Density-matrix conditions for a seven-dot piece of the triangular lattice in the extended Hubbard model

The dots, with one orbital each, lie on a triangular grid:

 1   2       3   4
   5   6   7

The eight nearest-neighbour bonds are 1–2, 3–4, 5–6–7, 1–5, 2–5, 2–6 and 3–7. The Hamiltonian is H = −t Σ hᵢⱼ + U Σ nᵢ↑nᵢ↓ + Σ Vᵢⱼnᵢnⱼ, where hᵢⱼ = Σσ (c†ᵢσ cⱼσ + h.c.) hops along a bond. Here t = 1 and U = 8, so energies are in units of t. The last sum has each pair of dots once. At r spacings apart, Vᵢⱼ is 2/r rounded to 0.01.

We bound E₀, the lowest energy of this finite lattice model with five electrons and any spin, by minimizing ⟨H⟩ under conditions that every two-electron density matrix obeys. The dual solutions are verified in interval arithmetic.

Bounds are rounded outwards (lower ones down, upper ones up). Gaps, gains and their percentages come from the printed numbers, and those marked ≤ are rounded up.

The one-electron levels are −2.658, −1.488, −0.480, 0.429, 1, 1.285 and 1.912, so five free electrons leave an open shell, with one in the orbital at −0.480. The best determinant found gives E₀ ≤ 7.235 and a Lanczos vector of spin 1/2 over 735 determinants gives E₀ ≤ 6.255, a correlation energy of 0.980.

Averaged over spin rotations, the one- and two-electron density matrices have 665 distinct entries, which fix ⟨H⟩ and are tied by ⟨Σnᵢ⟩ = 5 and ⟨c†c(Σnᵢ − 5)⟩ = 0. Condition D asks for ⟨A†A⟩ ≥ 0 for every combination A of products cc, which gives blocks of 28 singlet and 21 triplet pairs. Alone, it lets all 10 electron pairs take the ground state of two electrons with the one-body terms divided by 4. That energy is at least −0.2295 for a singlet and −0.2291 for a triplet, so E₀ ≥ 10×(−0.2295) = −2.2950. This puts 2.69 electrons in one orbital.

Q does the same for c†c†, and G for c†c less a constant, with 49 charge and 49 spin operators. T1 and T2 ask for ⟨A†A + AA†⟩ ≥ 0 with A made of ccc or of c†cc, in which three-electron terms cancel; T2 has 343 spin-½ and 147 spin-3/2 operators.

conditions | largest block | seconds | E₀ ≥ | gap/correlation energy
DQ | 28 | 0.3 | 4.258 | 204%
DG | 49 | 0.6 | 5.857 | 41%
DQG | 49 | 0.4 | 5.897 | 37%
DQG + T1 | 112 | 1.2 | 6.088 | 17%
DQG + T2 terms within a bond | 55 | 0.7 | 5.908 | 35%
DQG + T2 terms on any two dots | 133 | 1 | 6.040 | 22%
DQG + T1 + T2 | 343 | 14 | 6.202 | 5.4%
DQG at Sᶻ = ½, without the spin average | 97 | 5.1 | 6.042 | 22%

The optima found violate the missing conditions by these lowest eigenvalues, for A with a unit vector of coefficients over distinct products of spin orbitals.

optimum | Q (singlet, triplet) | G (charge, spin) | T1 (spin ½, 3/2) | T2 (spin ½, 3/2)
D | −1.5, −1.5 | −3.7, −4.0 | −1.5, −1.5 | −4.0, −4.0
DQ | imposed | −1.0, −0.49 | −0.48, −0.24 | −1.0, −0.71
DG | −0.066, ≥ 0 | imposed | −0.099, −0.030 | −0.16, −0.050
DQG | imposed | imposed | −0.053, −0.023 | −0.074, −0.040
DQG + T1 | imposed | imposed | imposed | −0.021, −0.026

A most violated T2 operator at the DQG optimum has 7%, 55% and 38% of its weight on one, two and three dots. Of the 0.305 that T1 and T2 gain together, T1 alone brings 63% and T2 within bonds 4%. Taking one block out of DQG lowers its unrounded bound by 1.534 for G's charge block, 1.315 for D's singlets, 0.265 for G's spin block, 0.040 for Q's singlets and 0.020 for D's triplets, and by under 0.001 for Q's triplets. Some of the uncertified optimal moments compare with the trial state's as follows.

moment | DQ | DQG | all five | trial state
⟨n₁⟩ | 0.777 | 0.818 | 0.808 | 0.803
⟨n₂⟩ | 0.648 | 0.541 | 0.546 | 0.541
⟨n₃⟩ | 0.719 | 0.760 | 0.787 | 0.802
⟨n₄⟩ | 0.954 | 0.950 | 0.973 | 0.981
⟨n₅⟩ | 0.754 | 0.622 | 0.630 | 0.626
⟨n₁↑n₁↓⟩ | 0.008 | 0.029 | 0.036 | 0.038
⟨n₂↑n₂↓⟩ | 0.005 | 0.019 | 0.022 | 0.024
⟨n₃↑n₃↓⟩ | 0.0005 | 0.022 | 0.032 | 0.033
⟨n₄↑n₄↓⟩ | 0.0003 | 0.028 | 0.035 | 0.036
⟨n₅↑n₅↓⟩ | 0.009 | 0.025 | 0.030 | 0.031
⟨h₁₂⟩ | 0.621 | 0.899 | 0.923 | 0.941
⟨h₁₅⟩ | 0.587 | 0.938 | 0.966 | 0.987
⟨h₂₅⟩ | 0.475 | 1.023 | 1.053 | 1.061
⟨h₂₆⟩ | 0.698 | 0.722 | 0.676 | 0.659
⟨h₃₄⟩ | 0.231 | 0.938 | 0.910 | 0.907
⟨S₁·S₂⟩ | −0.090 | −0.171 | −0.167 | −0.168
⟨S₁·S₅⟩ | −0.104 | −0.209 | −0.211 | −0.215
⟨S₂·S₅⟩ | −0.098 | −0.161 | −0.158 | −0.158
⟨S₂·S₆⟩ | −0.063 | −0.089 | −0.080 | −0.074
natural occupation 2 | 1.047 | 1.643 | 1.640 | 1.633
natural occupation 3 | 1.000 | 0.915 | 0.953 | 0.982
natural occupation 4 | 0.536 | 0.309 | 0.318 | 0.323

As the electron number N varies, the first three rungs give these lower bounds.

N | best determinant | trial spin | E₀ ≤ | DQ | DG | DQG | last gap/correlation energy
2 | −3.22493 | 0 | −3.30719 | −3.30720 | −3.30720 | −3.30720 | ≤0.02%
3 | −1.805 | 1/2 | −2.341 | −2.504 | −2.366 | −2.359 | 3.4%
4 | 1.514 | 0 | 0.658 | 0.077 | 0.585 | 0.594 | 7.5%
5 | 7.235 | 1/2 | 6.255 | 4.258 | 5.857 | 5.897 | 37%
6 | 14.790 | 0 | 13.806 | 9.842 | 13.358 | 13.413 | 40%
7 | 24.976 | 1/2 | 24.362 | 18.029 | 23.586 | 23.865 | 81%